A contact force in a linear-plus-quartic potential

(a) A particle on the line has H = −d²/dx² − 3δ(x) + V with V = x⁴/4 + |x|/2 (ħ²/2m = 1). Enclose its lowest energy E₀.
(b) As in (a), with V = 4x⁴ + |x|/2.
(c) As in (a), with V = 9x⁴ + |x|/2.

Bounds are rounded outwards (lower ones down, upper ones up). Gaps and percentages come from the rounded numbers as printed.

(a) The ground state is even, so work on x > 0. The energy is ∫(ψ′² + Vψ²) − (3/2)ψ(0)². Completing the square with any W gives ∫((ψ′ + Wψ)² + Uψ²), with U = V + W′ − W², plus a boundary term. The boundary term is (W(0) − 3/2)ψ(0)², so W(0) = 3/2 gives E₀ ≥ inf U.

For W = 3/2, U = x⁴/4 + x/2 − 9/4, and
  U + 9/4 = x⁴/4 + x/2 ≥ 0
so E₀ ≥ −9/4 = −2.25.

With W = 3/2 + ax, inf U is largest near a = 0.171. For W = 3/2 + x/6, U = x⁴/4 + x/2 + 1/6 − (x²/36 + x/2 + 9/4), and
  U + 1801/864 = x⁴/4 − x²/36 + 1/864 = (1/6)(x² − 1/12)² + x⁴/12 ≥ 0
so E₀ ≥ −1801/864 > −2.0845.

With W = 3/2 + ax + bx², inf U is largest near a = 0.180 and b = 0.0704. For W = 3/2 + 9x/50 + 9x²/125, U = x⁴/4 + x/2 + 18x/125 + 9/50 − (81x⁴/15625 + 81x³/3125 + 621x²/2500 + 27x/50 + 9/4), and
  U + 259/125 = (x − 5/8)²(15301x²/62500 + 2801x/10000 + 16/3125) + 779x²/800000 + 631x/640000 ≥ 0
so E₀ ≥ −259/125 = −2.072.

Upper bound. In this form of the energy a trial state needs no condition at 0. Take ψ = (1 + 3x/4)φ with φ = e^(−9x/4), so that ψ′/φ = −27x/16 − 3/2. Averaging over the normalized φ², ⟨xⁿ⁺¹⟩/⟨xⁿ⟩ = 2(n + 1)/9, so ⟨x⟩ = 2/9, ⟨x²⟩ = 8/81, ⟨x³⟩ = 16/243, ⟨x⁴⟩ = 128/2187, ⟨x⁵⟩ = 1280/19683 and ⟨x⁶⟩ = 5120/59049. Then
  norm = ⟨9x²/16 + 3x/2 + 1⟩ = 1/18 + 1/3 + 1 = 25/18
  kinetic = ⟨729x²/256 + 81x/16 + 9/4⟩ = 9/32 + 9/8 + 9/4 = 117/32
  potential = ⟨9x⁶/64 + 3x⁵/8 + x⁴/4 + 9x³/32 + 3x²/4 + x/2⟩ = 80/6561 + 160/6561 + 32/2187 + 1/54 + 2/27 + 1/9 = 1115/4374
Also ψ(0)²/∫φ² = 9/2, so E₀ ≤ (117/32 + 1115/4374 − 27/4)/(25/18) < −2.0439.

So −2.0720 ≤ E₀ ≤ −2.0439, a gap of 14% of the height above the sum of min V and the bare contact level (0.200). Numerically (uncertified) E₀ ≈ −2.05029. On the same scale the lower bounds −2.2500, −2.0845 and −2.0720 miss it by 100%, 17% and 11%, and the upper by 3.2%.

(b) The boundary term is (W(0) − 3/2)ψ(0)², so W(0) = 3/2 gives E₀ ≥ inf U.

For W = 3/2, U = 4x⁴ + x/2 − 9/4, and
  U + 9/4 = 4x⁴ + x/2 ≥ 0
so E₀ ≥ −9/4 = −2.25.

With W = 3/2 + ax, inf U is largest near a = 0.310. For W = 3/2 + x/3, U = 4x⁴ + x/2 + 1/3 − (x²/9 + x + 9/4), and
  U + 166/81 = 4x⁴ − x²/9 − x/2 + 43/324 = (x − 1/3)²(4x² + 8x/3 + 43/36) + x²/36 ≥ 0
so E₀ ≥ −166/81 > −2.050.

With W = 3/2 + ax + bx², inf U is largest near a = 0.365 and b = 0.731. For W = 3/2 + 3x/8 + 5x²/8, U = 4x⁴ + x/2 + 5x/4 + 3/8 − (25x⁴/64 + 15x³/32 + 129x²/64 + 9x/8 + 9/4), and
  U + 1953/1024 = (x − 1/2)²(231x²/64 + 201x/64 + 25/256) + (1/8)(x − 1/4)² ≥ 0
so E₀ ≥ −1953/1024 > −1.908.

Upper bound. Take ψ = (1 + 3x/2)φ with φ = e^(−3x), so that ψ′/φ = −9x/2 − 3/2. Averaging over the normalized φ², ⟨xⁿ⁺¹⟩/⟨xⁿ⟩ = (n + 1)/6, so ⟨x⟩ = 1/6, ⟨x²⟩ = 1/18, ⟨x³⟩ = 1/36, ⟨x⁴⟩ = 1/54, ⟨x⁵⟩ = 5/324 and ⟨x⁶⟩ = 5/324. Then
  norm = ⟨9x²/4 + 3x + 1⟩ = 1/8 + 1/2 + 1 = 13/8
  kinetic = ⟨81x²/4 + 27x/2 + 9/4⟩ = 9/8 + 9/4 + 9/4 = 45/8
  potential = ⟨9x⁶ + 12x⁵ + 4x⁴ + 9x³/8 + 3x²/2 + x/2⟩ = 5/36 + 5/27 + 2/27 + 1/32 + 1/12 + 1/12 = 515/864
Also ψ(0)²/∫φ² = 6, so E₀ ≤ (45/8 + 515/864 − 9)/(13/8) = −2401/1404 < −1.710.

Take ψ = (1 + 5x/2 + 4x²)φ with φ = e^(−4x), so that ψ′/φ = −16x² − 2x − 3/2. Averaging over the normalized φ², ⟨xⁿ⁺¹⟩/⟨xⁿ⟩ = (n + 1)/8, so ⟨x⟩ = 1/8, ⟨x²⟩ = 1/32, ⟨x³⟩ = 3/256, ⟨x⁴⟩ = 3/512, ⟨x⁵⟩ = 15/4096, ⟨x⁶⟩ = 45/16384, ⟨x⁷⟩ = 315/131072 and ⟨x⁸⟩ = 315/131072. Then
  norm = ⟨16x⁴ + 20x³ + 57x²/4 + 5x + 1⟩ = 3/32 + 15/64 + 57/128 + 5/8 + 1 = 307/128
  kinetic = ⟨256x⁴ + 64x³ + 52x² + 6x + 9/4⟩ = 3/2 + 3/4 + 13/8 + 3/4 + 9/4 = 55/8
  potential = ⟨64x⁸ + 80x⁷ + 57x⁶ + 28x⁵ + 14x⁴ + 57x³/8 + 5x²/2 + x/2⟩ = 315/2048 + 1575/8192 + 2565/16384 + 105/1024 + 21/256 + 171/2048 + 5/64 + 1/16 = 14931/16384
Also ψ(0)²/∫φ² = 8, so E₀ ≤ (55/8 + 14931/16384 − 12)/(307/128) < −1.756.

So −1.908 ≤ E₀ ≤ −1.756, a gap of 33% of the height above the sum of min V and the bare contact level (0.466). Numerically (uncertified) E₀ ≈ −1.7836. On the same scale the lower bounds −2.250, −2.050 and −1.908 miss it by 100%, 57% and 27%, and the upper bounds −1.710 and −1.756 by 16% and 5.9%.

(c) The boundary term is (W(0) − 3/2)ψ(0)², so W(0) = 3/2 gives E₀ ≥ inf U.

For W = 3/2, U = 9x⁴ + x/2 − 9/4, and
  U + 9/4 = 9x⁴ + x/2 ≥ 0
so E₀ ≥ −9/4 = −2.25.

With W = 3/2 + ax, inf U is largest near a = 0.463. For W = 3/2 + x/2, U = 9x⁴ + x/2 + 1/2 − (x²/4 + 3x/2 + 9/4), and
  U + 73/36 = 9x⁴ − x²/4 − x + 5/18 = (x − 1/3)²(9x² + 6x + 5/2) + x²/4 ≥ 0
so E₀ ≥ −73/36 > −2.028.

With W = 3/2 + ax + bx², inf U is largest near a = 0.528 and b = 1.25. For W = 3/2 + 13x/25 + 32x²/25, U = 9x⁴ + x/2 + 64x/25 + 13/25 − (1024x⁴/625 + 832x³/625 + 2569x²/625 + 39x/25 + 9/4), and
  U + 173/100 = x(x − 1/2)²(4601x/625 + 6) + 19x³/625 + 123x²/2500 ≥ 0
so E₀ ≥ −173/100 = −1.73.

Upper bound. Take ψ = (1 + 2x)φ with φ = e^(−7x/2), so that ψ′/φ = −7x − 3/2. Averaging over the normalized φ², ⟨xⁿ⁺¹⟩/⟨xⁿ⟩ = (n + 1)/7, so ⟨x⟩ = 1/7, ⟨x²⟩ = 2/49, ⟨x³⟩ = 6/343, ⟨x⁴⟩ = 24/2401, ⟨x⁵⟩ = 120/16807 and ⟨x⁶⟩ = 720/117649. Then
  norm = ⟨4x² + 4x + 1⟩ = 8/49 + 4/7 + 1 = 85/49
  kinetic = ⟨49x² + 21x + 9/4⟩ = 2 + 3 + 9/4 = 29/4
  potential = ⟨36x⁶ + 36x⁵ + 9x⁴ + 2x³ + 2x² + x/2⟩ = 25920/117649 + 4320/16807 + 216/2401 + 12/343 + 4/49 + 1/14 = 177735/235298
Also ψ(0)²/∫φ² = 7, so E₀ ≤ (29/4 + 177735/235298 − 21/2)/(85/49) < −1.438.

So −1.730 ≤ E₀ ≤ −1.438, a gap of 44% of the height above the sum of min V and the bare contact level (0.671). Numerically (uncertified) E₀ ≈ −1.5790. On the same scale the lower bounds −2.250, −2.028 and −1.730 miss it by 100%, 67% and 23%, and the upper by 21%.